Seven particles with gravity: the lowest level of each permutation symmetry

Seven particles of equal mass move in the three-dimensional continuum at zero total momentum, with H = Σpᵢ²/2m + Σv(rᵢⱼ) over 21 pairs and v(r) = −1/r. Units are ħ = m = 1. Functions of their positions are sorted by Young diagrams, from the symmetric [7] to the antisymmetric [1,1,1,1,1,1,1]. Bound the bottom E of the spectrum for each diagram. Which orderings follow?

Bounds are rounded outwards (lower ones down, upper ones up). Gaps come from the printed numbers.

Pairs. At zero total momentum H is the sum over pairs of ap² + v with a = 2/7 (Hall–Post), so an even pair is above that operator's lowest even level, and an odd pair above its lowest odd one (0 if there is none). These are at least −7/8 and −7/32. On average, even pairs outnumber odd ones by the diagram's content, Σ(column − row).
Stars. H is also half the sum, over each choice of a central particle, of the others moving independently around it in ap² + v with a = 1/6 (Lévy-Leblond). They must fill its levels as if each column of the diagram were one kind of fermion. Let Fₙ be the sum of the lowest n states; labels such as 1p count the levels within a partial wave. A column of length n then contributes [(7 − n)Fₙ + nFₙ₋₁]/2. The lowest states are at or above −3/2 (1s), −3/8 (2s, 1p ×3) and −1/6 (3s).
diagram | content | even, odd pairs | pairs: E ≥
[7] | 21 | 21, 0 | −18.38
[6,1] | 14 | 17.5, 3.5 | −16.08
[5,2] | 9 | 15, 6 | −14.44
[5,1,1] | 7 | 14, 7 | −13.79
[4,3] | 6 | 13.5, 7.5 | −13.46
[4,2,1] | 3 | 12, 9 | −12.47
[4,1,1,1] | 0 | 10.5, 10.5 | −11.49
[3,3,1] | 1 | 11, 10 | −11.82
[3,2,2] | −1 | 10, 11 | −11.16
[3,2,1,1] | −3 | 9, 12 | −10.50
[3,1,1,1,1] | −7 | 7, 14 | −9.19
[2,2,2,1] | −6 | 7.5, 13.5 | −9.52
[2,2,1,1,1] | −9 | 6, 15 | −8.54
[2,1,1,1,1,1] | −14 | 3.5, 17.5 | −6.90
[1,1,1,1,1,1,1] | −21 | 0, 21 | −4.60
Stars beat pairs for none of these; for [1,1,1,1,1,1,1] they give 3.5 F₆ ≥ −11.09.

Upper bounds come from one determinant for each column, a product that has exactly that symmetry because the columns fill nested sets of oscillator orbitals, the lowest being exp(−r²/2s), filled in the order x, y, z, xx, xy, xz, yy, …. With Q quanta, their internal kinetic energy is (Q + 9)/2s, and their potential energy is a sum of Talmi integrals Iₖ, the means of v in the densities r²ᵏ exp(−r²/2s). As v is concave in r², any tangent α + λr² lies above it, and that solvable problem bounds E from the same side (envelope theory). The gap to the best lower bound is relative to the size of the lower bound.
diagram | Q | ⟨V⟩ | s | E ≤ | envelope: E ≤ | gap
[7] | 0 | 21I₀ | 0.289 | −15.59 | −8.16 | 15%
[6,1] | 1 | (35/2)I₀ + (7/2)I₁ | 0.399 | −12.52 | −6.61 | 22%
[5,2] | 2 | (59/4)I₀ + (11/2)I₁ + (3/4)I₂ | 0.537 | −10.24 | −5.46 | 29%
[5,1,1] | 2 | 14I₀ + 7I₁ | 0.545 | −10.08 | −5.46 | 27%
[4,3] | 3 | (51/4)I₀ + 6I₁ + (9/4)I₂ | 0.702 | −8.54 | −4.59 | 37%
[4,2,1] | 3 | (23/2)I₀ + (17/2)I₁ + I₂ | 0.722 | −8.31 | −4.59 | 33%
[4,1,1,1] | 3 | (21/2)I₀ + (21/2)I₁ | 0.739 | −8.12 | −4.59 | 29%
[3,3,1] | 4 | (39/4)I₀ + (17/2)I₁ + (11/4)I₂ | 0.931 | −6.97 | −3.91 | 41%
[3,2,2] | 4 | 9I₀ + 10I₁ + 2I₂ | 0.948 | −6.85 | −3.91 | 39%
[3,2,1,1] | 4 | (33/4)I₀ + (23/2)I₁ + (5/4)I₂ | 0.965 | −6.73 | −3.91 | 36%
[3,1,1,1,1] | 5 | (27/4)I₀ + (109/8)I₁ − 2I₂ + (21/8)I₃ | 1.21 | −5.79 | −3.37 | 37%
[2,2,2,1] | 5 | 6I₀ + (25/2)I₁ + (5/2)I₂ | 1.25 | −5.58 | −3.37 | 41%
[2,2,1,1,1] | 6 | (81/16)I₀ + (231/16)I₁ − (33/16)I₂ + (57/16)I₃ | 1.53 | −4.91 | −2.93 | 43%
[2,1,1,1,1,1] | 7 | (25/8)I₀ + (67/4)I₁ − (35/8)I₂ + (11/2)I₃ | 1.92 | −4.16 | −2.58 | 40%
[1,1,1,1,1,1,1] | 9 | (157/8)I₁ − (31/4)I₂ + (73/8)I₃ | 2.96 | −3.04 | −2.04 | 34%

What follows. The bounds order 46 of the 105 pairs of diagrams, through chains of these steps: [7] is below [5,2], [5,1,1], [4,3], [4,2,1], [4,1,1,1], [3,3,1], [3,2,2] and [3,2,1,1]; [6,1] is below [4,2,1], [4,1,1,1], [3,3,1], [3,2,2], [3,2,1,1], [3,1,1,1,1], [2,2,2,1] and [2,2,1,1,1]; [5,2] and [5,1,1] are below [3,1,1,1,1], [2,2,2,1], [2,2,1,1,1] and [2,1,1,1,1,1]; [4,3], [4,2,1], [4,1,1,1] and [3,3,1] are below [2,1,1,1,1,1] and [1,1,1,1,1,1,1]; [3,2,2], [3,2,1,1], [3,1,1,1,1], [2,2,2,1] and [2,2,1,1,1] are below [1,1,1,1,1,1,1].